Proving the ground-state spin of a ligand-bridged pair of spin-3/2 ions, with a hole as the crystal field varies

The cluster has seven orbitals and seven electrons, with model parameters in eV:
- ions A and B: orbitals d₁, d₂ and d₃ at ε = −6.8; U = 4, J = 0.8
- ligand L: orbital p at ε = 0; no interaction
Each atom has Σ εᵢnᵢ + U Σ nᵢ↑nᵢ↓, plus Kanamori's (U − 5J/2)nᵢnⱼ − 2J Sᵢ·Sⱼ + J(c†ᵢ↑c†ᵢ↓cⱼ↓cⱼ↑ + h.c.) for each pair of its orbitals. The hopping −t Σσ (c†ᵢσ cⱼσ + h.c.) has t = 1.2 for A(d₁)–L(p) and B(d₁)–L(p).

Let H(λ) be this Hamiltonian with λ eV added to the levels of A(d₂) and B(d₂). E(S) is the finite model's lowest energy with seven electrons and total spin S. Which spin is lowest at each point of 1.5 ≤ λ ≤ 4?

Lower bounds are rounded down, intervals where the spin is proved are rounded inwards, and those that contain a crossing outwards. Percentages come from the printed intervals.

Values on a grid prove nothing in between, but each E is a minimum of functions linear in λ, and so is concave. It therefore lies above the chord through any two lower bounds, between their points, and below the straight line ⟨H(λ)⟩ of any one trial state, whose slope is that state's occupation of the raised orbitals. The lower bounds below come from verified Cholesky factorizations (the numbers of multiplets are 784 for S = 1/2 and 48 for S = 5/2; 1.8 s in all), and the lines from the lowest state at each point, rounded upwards.

λ | E(1/2) ≥ | line above E(1/2) | E(5/2) ≥ | line above E(5/2) | other spins ≥
1.5 | −29.6893 | −32.6892 + 2.0001λ | −30.0369 | −33.0368 + 2.0001λ | −29.8715
2.5 | −27.6893 | −32.6892 + 2.0001λ | −28.0369 | −33.0368 + 2.0001λ | −27.8715
2.78 | −27.4318 | −27.6145 + 0.0658λ | −27.4769 | −33.0368 + 2.0001λ | −27.4743
2.79 | −27.4311 | −27.6133 + 0.0654λ | −27.4569 | −33.0368 + 2.0001λ | −27.4639
2.795 | −27.4308 | −27.6128 + 0.0652λ | −27.4469 | −33.0368 + 2.0001λ | −27.4587
2.8 | −27.4305 | −27.6122 + 0.065λ | −27.4369 | −33.0368 + 2.0001λ | −27.4535
2.805 | −27.4302 | −27.6116 + 0.0648λ | −27.4269 | −33.0368 + 2.0001λ | −27.4483
2.81 | −27.4298 | −27.611 + 0.0646λ | −27.4169 | −33.0368 + 2.0001λ | −27.4432
2.82 | −27.4292 | −27.6099 + 0.0642λ | −27.3969 | −33.0368 + 2.0001λ | −27.4328
4 | −27.3741 | −27.51 + 0.034λ | −25.2341 | −29.2652 + 1.0078λ | −26.4287

Between λ = 4 and 2.82, the chord under the other spins minus the line −27.51 + 0.034λ above E(1/2) goes from 0.9453 to −0.01868, which gives S = 1/2 from 4 down to 2.843. The points were chosen one at a time, each near the middle of a long stretch that was still open. Using every interval's chords and the lines from its two ends, they decide this much:

point added | proved | share of the range left open
1.5 and 4 | S = 5/2 on (1.5, 1.76); S = 1/2 on (3.3, 4) | 62%
2.5 | S = 5/2 on (1.5, 2.65); S = 1/2 on (2.99, 4) | 14%
2.8 | S = 5/2 on (1.5, 2.77); S = 1/2 on (2.83, 4) | 2.4%
2.82 | S = 5/2 on (1.5, 2.77); S = 1/2 on (2.83, 4) | 2.4%
2.78 | S = 5/2 on (1.5, 2.78); S = 1/2 on (2.83, 4) | 2.0%
2.81 | S = 5/2 on (1.5, 2.78); S = 1/2 on (2.83, 4) | 2.0%
2.79 | S = 5/2 on (1.5, 2.78); S = 1/2 on (2.83, 4) | 2.0%
2.795 | S = 5/2 on (1.5, 2.78); S = 1/2 on (2.83, 4) | 2.0%
2.805 | S = 5/2 on (1.5, 2.78); S = 1/2 on (2.83, 4) | 2.0%

The sextet and the doublet cross somewhere in 2.78 ≤ λ ≤ 2.83. At λ = 2.805 their lines' slopes are 2.0001 and 0.0648, so raising λ favours the doublet.